Choosing moments to bound the energy of a 12-site piece of the triangular lattice in the extended Hubbard model

The sites, with one orbital each, lie on a triangular grid:

 1   2       3
   4   5   6   7   8
     9  10      11
      12

The 19 nearest-neighbour bonds are 1–2, 4–5–6–7–8, 9–10, 1–4, 2–4, 2–5, 3–6, 3–7, 4–9, 5–9, 5–10, 6–10, 7–11, 8–11, 9–12 and 10–12. The Hamiltonian is H = −t Σ hᵢⱼ + U Σ nᵢ↑nᵢ↓ + V Σ (nᵢ − 1)(nⱼ − 1), where hᵢⱼ = Σσ (c†ᵢσ cⱼσ + h.c.) hops along a bond. Here t = 1, U = 8 and V = 3 on the bonds, so energies are in units of t.

E₀ is the lowest energy of this finite lattice model with 12 electrons. Which of 10 families of constraints raise a lower bound on it most?

Bounds are rounded outwards (lower ones down, upper ones up), and in the table of candidates, shares between 1.5% and 2% are rounded down. Unless stated otherwise, gaps and percentages come from the printed numbers.

The one-electron levels are −3.643, −2.530, −1.796, −1.045, −0.074, 0.316, 0.867, 1, 1.402, 1.631, 1.811 and 2.061, so 12 free electrons close a shell below a gap of 0.551, at a total of −17.54. With the interaction, the best determinant found, which breaks spin symmetry with |n↑ − n↓| up to 0.91, gives E₀ ≤ −5.055, and a Lanczos vector of spin 0 over 853,776 determinants gives E₀ ≤ −6.738. Their difference, 1.683, serves as the correlation energy.

A ground state makes the matrix ⟨A†B⟩ positive semidefinite for A, B in any list of operators, and has ⟨A†(Σnᵢ − 12)⟩ = 0, so the least ⟨H⟩ under these conditions is a lower bound. The first list has 1, cᵢσ, nᵢ, nᵢ↑nᵢ↓, cᵢ↑cᵢ↓, the spins Sᵢ and their adjoints. Averaging over spin rotations and the symmetry (8↔11) leaves 413 unknown moments, and the bound is −17.121. No state has the optimal moments found. They make site 7 empty, single and double with probabilities p₀ = 0.000, p₁ = 1.000 and p₂ = 0.000, for which Cauchy–Schwarz limits √(⟨h₃₇⟩² + ⟨h₆₇⟩² + ⟨h₇₈⟩² + ⟨h₇,₁₁⟩²) to √(8p₁)(√p₀ + √p₂) = 0.00, yet they have √(1.433² + 0.656² + 0.787² + 0.787²) = 1.93.

At site 2 the equations of motion are
  [c₂↑, H] = −c₁↑ − c₄↑ − c₅↑ + 8n₂↓c₂↑ + φc₂↑,
  [n₂↓c₂↑, H] = 8n₂↓c₂↑ + φn₂↓c₂↑ − (n₂↓c₁↑ − S⁻₂c₁↓ + c†₁↓c₂↑c₂↓) − (n₂↓c₄↑ − S⁻₂c₄↓ + c†₄↓c₂↑c₂↓) − (n₂↓c₅↑ − S⁻₂c₅↓ + c†₅↓c₂↑c₂↓),
where φ = 3(n₁ − 1) + 3(n₄ − 1) + 3(n₅ − 1) is the potential of the other sites.
They suggest some of these 10 candidates, each taken together with adjoints, spin-rotated images and i ↔ j:
- Hubbard operators: nᵢ↓cᵢ↑ on the 12 sites
- bond hops: c†ᵢσ cⱼσ′ on the 19 bonds
- bond pairs: cᵢσ cⱼσ′ on the 19 bonds
- spin-dressed electrons: Sᶻᵢcⱼ↑ + S⁻ᵢcⱼ↓ on the 19 bonds
- pair-dressed holes: c†ⱼ↓cᵢ↑cᵢ↓ on the 19 bonds
- spin twists: Sᵢ×Sⱼ on the 19 bonds
- spin-dressed Hubbard operators: Sᶻᵢ(nⱼ↓ − ½)cⱼ↑ + S⁻ᵢ(nⱼ↑ − ½)cⱼ↓ on the 19 bonds
- distant charge dressings: nᵢcₖ↑ on the 19 pairs i, k two bonds apart
- distant pair dressings: c†ₖ↓cᵢ↑cᵢ↓ on the 19 pairs i, k two bonds apart
- two-site density matrices: ρ ⪰ 0 on the 19 bonds

Each round tries every candidate left. The table gives the share of the remaining gap that it closes, and the best is kept. A row ends when its family is kept, and too large means over 3500 moments. Nothing tried in round 5 reaches 2%, so we stop there. Figures for sets whose bounds aren't printed use unrounded values.

candidate | round 1 | round 2 | round 3 | round 4 | round 5
Hubbard operators | 49% | 4% | 5% | 15%
bond hops | 78%
bond pairs | 42% | 16%
spin-dressed electrons | 0% | 12% | 16%
pair-dressed holes | 27% | 3% | 0.3% | too large | too large
spin twists | 0% | 1% | 1.7% | 0.3% | 1%
spin-dressed Hubbard operators | 0% | 0% | 0% | too large | too large
distant charge dressings | 15% | 0.1% | 0% | too large | too large
distant pair dressings | 9% | <0.1% | <0.1% | too large | too large
two-site density matrices | 26% | 5% | 0.5% | 0.2% | 0.1%

round | added | moments | largest block | seconds for the kept set | E₀ ≥ | gap/correlation energy
1 | bond hops | 1423 | 57 | 1.7 | −8.997 | 134%
2 | bond pairs | 1746 | 57 | 2.7 | −8.641 | 113%
3 | spin-dressed electrons | 2509 | 57 | 6.8 | −8.340 | 95%
4 | Hubbard operators | 2896 | 57 | 6.3 | −8.092 | 80%

The spin-dressed electrons work together with the bond hops: they raise the bound by under 0.001 in round 1, but by 0.260 in round 2. Once the bond hops are in, the gain from Hubbard operators falls from 5.138 to 0.095. Leaving one family out of the final set multiplies its gap by 3.1 (bond hops), 1.19 (bond pairs), 1.34 (spin-dressed electrons) and 1.18 (Hubbard operators).

Here are some uncertified moments of the optima found, beside the symmetry-averaged trial state's. Some spin correlations are left out.

moment | round 1 | round 2 | round 4 | trial state
⟨n₁⟩ | 1.015 | 1.025 | 1.018 | 0.986
⟨n₂⟩ | 1.006 | 1.002 | 1.009 | 1.009
⟨n₃⟩ | 1.023 | 1.021 | 1.008 | 0.990
⟨n₄⟩ | 0.988 | 0.982 | 0.988 | 1.025
⟨n₅⟩ | 1.005 | 1.001 | 0.997 | 0.997
⟨n₁↑n₁↓⟩ | 0.079 | 0.078 | 0.082 | 0.056
⟨n₂↑n₂↓⟩ | 0.075 | 0.077 | 0.094 | 0.080
⟨n₃↑n₃↓⟩ | 0.078 | 0.073 | 0.079 | 0.065
⟨n₄↑n₄↓⟩ | 0.087 | 0.085 | 0.103 | 0.108
⟨n₅↑n₅↓⟩ | 0.114 | 0.109 | 0.138 | 0.116
⟨h₁₂⟩ | 0.767 | 0.778 | 0.877 | 1.094
⟨h₁₄⟩ | 0.818 | 0.735 | 0.652 | 0.362
⟨h₂₄⟩ | 0.522 | 0.516 | 0.462 | 0.255
⟨h₂₅⟩ | 0.794 | 0.737 | 0.666 | 0.442
⟨h₃₆⟩ | 0.763 | 0.741 | 0.753 | 0.361
⟨S₁·S₂⟩ | – | – | −0.378 | −0.572
⟨S₁·S₄⟩ | – | – | −0.203 | −0.095
⟨S₂·S₄⟩ | – | – | −0.017 | 0.061
⟨S₂·S₅⟩ | – | – | −0.161 | −0.132

The mean occupations per one-electron orbital, each rounded on its own, are:

level | round 1 | round 2 | round 4 | trial state
−3.643 | 1.648 | 1.651 | 1.867 | 1.850
−2.530 | 1.818 | 1.774 | 1.784 | 1.753
−1.796 | 1.903 | 1.858 | 1.755 | 1.685
−1.045 | 1.893 | 1.881 | 1.689 | 1.585
−0.074 | 1.791 | 1.760 | 1.488 | 1.316
0.316 | 1.341 | 1.341 | 1.336 | 1.408
0.867 | 0.541 | 0.579 | 0.561 | 0.560
1.000 | 0.591 | 0.612 | 0.572 | 0.349
1.402 | 0.249 | 0.255 | 0.324 | 0.378
1.631 | 0.117 | 0.132 | 0.264 | 0.432
1.811 | 0.074 | 0.100 | 0.207 | 0.356
2.061 | 0.035 | 0.057 | 0.154 | 0.326

With the multipliers checked in interval arithmetic, the families kept give −8.092 ≤ E₀ ≤ −6.738. For other values of V, here is the bracket with the first list and Hubbard operators, and the share of it that one more family closes.

V | 0 | 1 | 2 | 4 | 8
E₀ ≤ | −4.589 | −5.142 | −5.836 | −7.998 | −29.041
E₀ ≥ | −7.259 | −8.404 | −9.909 | −15.217 | −40.568
bond hops | 22% | 37% | 49% | 65% | 41%
bond pairs | 6% | 6% | 5% | 4% | 4%
spin-dressed electrons | 70% | 55% | 37% | 10% | 3%
pair-dressed holes | 8% | 7% | 6% | 3% | 4%
spin twists | 0% | 0% | 0% | 0% | 0%
spin-dressed Hubbard operators | 36% | 23% | 13% | 2% | 2%
distant charge dressings | 1% | 13% | 26% | 47% | 29%
distant pair dressings | 0.5% | 3% | 5% | 7% | 4%
two-site density matrices | 8% | 7% | 5% | 5% | 2%